A particle in a polyiamond of 30 triangles

▲A ▼B ▲C ·· ▲D ▼E ▲F ▼G ··
·· ▲H ▼I ▲J ▼K ▲L ▼M ▲N ··
·· ·· ▲O ▼P ▲Q ▼R ▲S ▼T ··
▼U ▲V ▼W ▲X ▼Y ▲Z ▼a ▲b ▼c
·· ·· ·· ·· ·· ·· ·· ▼d ··

These equilateral triangles of side 1 are joined along their common edges. Bound the lowest eigenvalue λ₁ of the continuum −∇² with hard walls. Then enclose the next levels.

Bounds are rounded outwards (lower ones down, upper ones up), and the tabulated levels μ are rounded down. Gaps and ratios come from the printed bounds.

The area is 15√3/2, so Faber–Krahn gives λ₁ ≥ 1.398. Along the three lattice directions, chord lengths ℓ are at most (5, 4, 4) in Y; (4, 4, 4) in J, K and L; (5, 4, 3) in Z and a. Each chord costs at least π²/ℓ², |∇ψ|² is 2/3 of the three squared derivatives' sum, and no triangle, listed or not, has a smaller Σ1/ℓ² than the first, so λ₁ ≥ (2π²/3)(1/25 + 1/16 + 1/16) ≥ 1.085.

Crouzeix–Raviart functions are linear on each triangle and match only at edge midpoints. Their lowest level μ obeys μu = 16u − 4s, where s sums u over the other edges of an edge's two triangles. By Collatz–Wielandt, the largest s/u for any positive u on the 34 inner edges bounds μ from below:

edge | u | s | s/u ≤
AB | 3 | 8 | 2.667
BC | 8 | 3 + 24 = 27 | 3.375
CI | 24 | 8 + 22 + 54 = 84 | 3.500
DE | 21 | 49 + 24 = 73 | 3.477
DK | 49 | 21 + 72 + 80 = 173 | 3.531
EF | 24 | 21 + 20 + 44 = 85 | 3.542
FG | 20 | 24 + 44 = 68 | 3.400
FM | 44 | 24 + 20 + 72 + 40 = 156 | 3.546
HI | 22 | 24 + 54 = 78 | 3.546
IJ | 54 | 24 + 22 + 72 + 72 = 190 | 3.519
JK | 72 | 49 + 54 + 72 + 80 = 255 | 3.542
JP | 72 | 54 + 72 + 50 + 79 = 255 | 3.542
KL | 80 | 49 + 72 + 72 + 90 = 283 | 3.538
LM | 72 | 44 + 80 + 90 + 40 = 254 | 3.528
LR | 90 | 80 + 72 + 89 + 78 = 319 | 3.545
MN | 40 | 44 + 72 + 24 = 140 | 3.500
NT | 24 | 40 + 44 = 84 | 3.500
OP | 50 | 72 + 25 + 79 = 176 | 3.520
OW | 25 | 50 + 15 + 22 = 87 | 3.480
PQ | 79 | 72 + 50 + 89 + 69 = 280 | 3.545
QR | 89 | 90 + 79 + 69 + 78 = 316 | 3.551
QY | 69 | 79 + 89 + 37 + 40 = 245 | 3.551
RS | 78 | 90 + 89 + 44 + 54 = 277 | 3.552
ST | 44 | 24 + 78 + 54 = 156 | 3.546
Sa | 54 | 78 + 44 + 36 + 33 = 191 | 3.538
UV | 5 | 15 | 3.000
VW | 15 | 25 + 5 + 22 = 52 | 3.467
WX | 22 | 25 + 15 + 37 = 77 | 3.500
XY | 37 | 69 + 22 + 40 = 131 | 3.541
YZ | 40 | 69 + 37 + 36 = 142 | 3.550
Za | 36 | 54 + 40 + 33 = 127 | 3.528
ab | 33 | 54 + 36 + 13 + 13 = 116 | 3.516
bc | 13 | 33 + 13 = 46 | 3.539
bd | 13 | 33 + 13 = 46 | 3.539

So μ ≥ 16 − 4×277/78 = 70/39, from RS. Liu's bound 1/λ₁ ≤ 1/μ + (0.1893h)² allows for what such functions miss on triangles of side h. With h = 1 it gives λ₁ ≥ 1.686. From above, take a continuous piecewise linear ψ with these values on the lattice with h = 1/2, where dots lie on the wall:

     ·   ·   ·       ·   ·   ·   ·   ·
   ·   0   0   ·   ·   5   5   3   ·
 ·   ·   ·   1   ·   8  11   8   ·
       ·   1   5  11  16  15   8   ·
     ·   ·   ·  11  18  19  14   6   ·
           ·   8  16  19  17   9   ·
 ·   ·   ·   5  11  15  15  10   ·   ·   ·
   ·   0   2   5   8   8   7   4   1   ·
     ·   ·   ·   ·   ·   ·   ·   1   ·
                               ·   ·
                                 ·

With Σψ² = 4010 and Σψψ′ = 10372 over neighbouring pairs, λ₁ ≤ 32(12030 − 10372)/(12030 + 10372) ≤ 2.369. On finer meshes, the same two methods give:

h | edges | μ | lower | upper | gap/upper | time
1/2 | 158 | 2.045 | 2.008 | 2.360 | 15% | 8 ms
1/4 | 676 | 2.1235 | 2.113 | 2.241 | 5.7% | 20 ms
1/8 | 2792 | 2.154 | 2.151 | 2.201 | 2.3% | 40 ms
1/16 | 11344 | 2.167 | 2.166 | 2.186 | 0.91% | 0.6 s (also bounding λ₂ to λ₉)

The finest mesh also proves λ₂ ≥ ρ = 4.79. For a normalized trial state u of energy Λ < ρ and a field σ with div σ = −Λu, let η² = ∫|σ − ∇u|². Lehmann–Goerisch gives 1/λ₁ ≤ 1/Λ + ρη²/(Λ²(ρ − Λ)).

degree | triangles | η² | lower | upper Λ | gap/upper | time
2 | 120 | 0.0351 | 2.137 | 2.201 | 2.9% | 10 ms
4 | 120 | 0.0090 | 2.165 | 2.182 | 0.78% | 20 ms
2 | 268, graded | 0.0050 | 2.1712 | 2.1804 | 0.42% | 10 ms
4 | 416, graded | 4.3×10⁻⁵ | 2.175935 | 2.1760141 | 0.0036% | 50 ms

With λ₆ ≥ 10.1 and five trial states of degree 4, the matrix form of the same bound gives:

level | Liu, h = 1/16 | lower | upper | upper over λ₁'s
2 | 4.797 | 4.80732 | 4.80741 | 2.21
3 | 5.742 | 5.78753 | 5.78852 | 2.66
4 | 7.888 | 7.9322 | 7.9338 | 3.65
5 | 9.150 | 9.1917 | 9.1945 | 4.23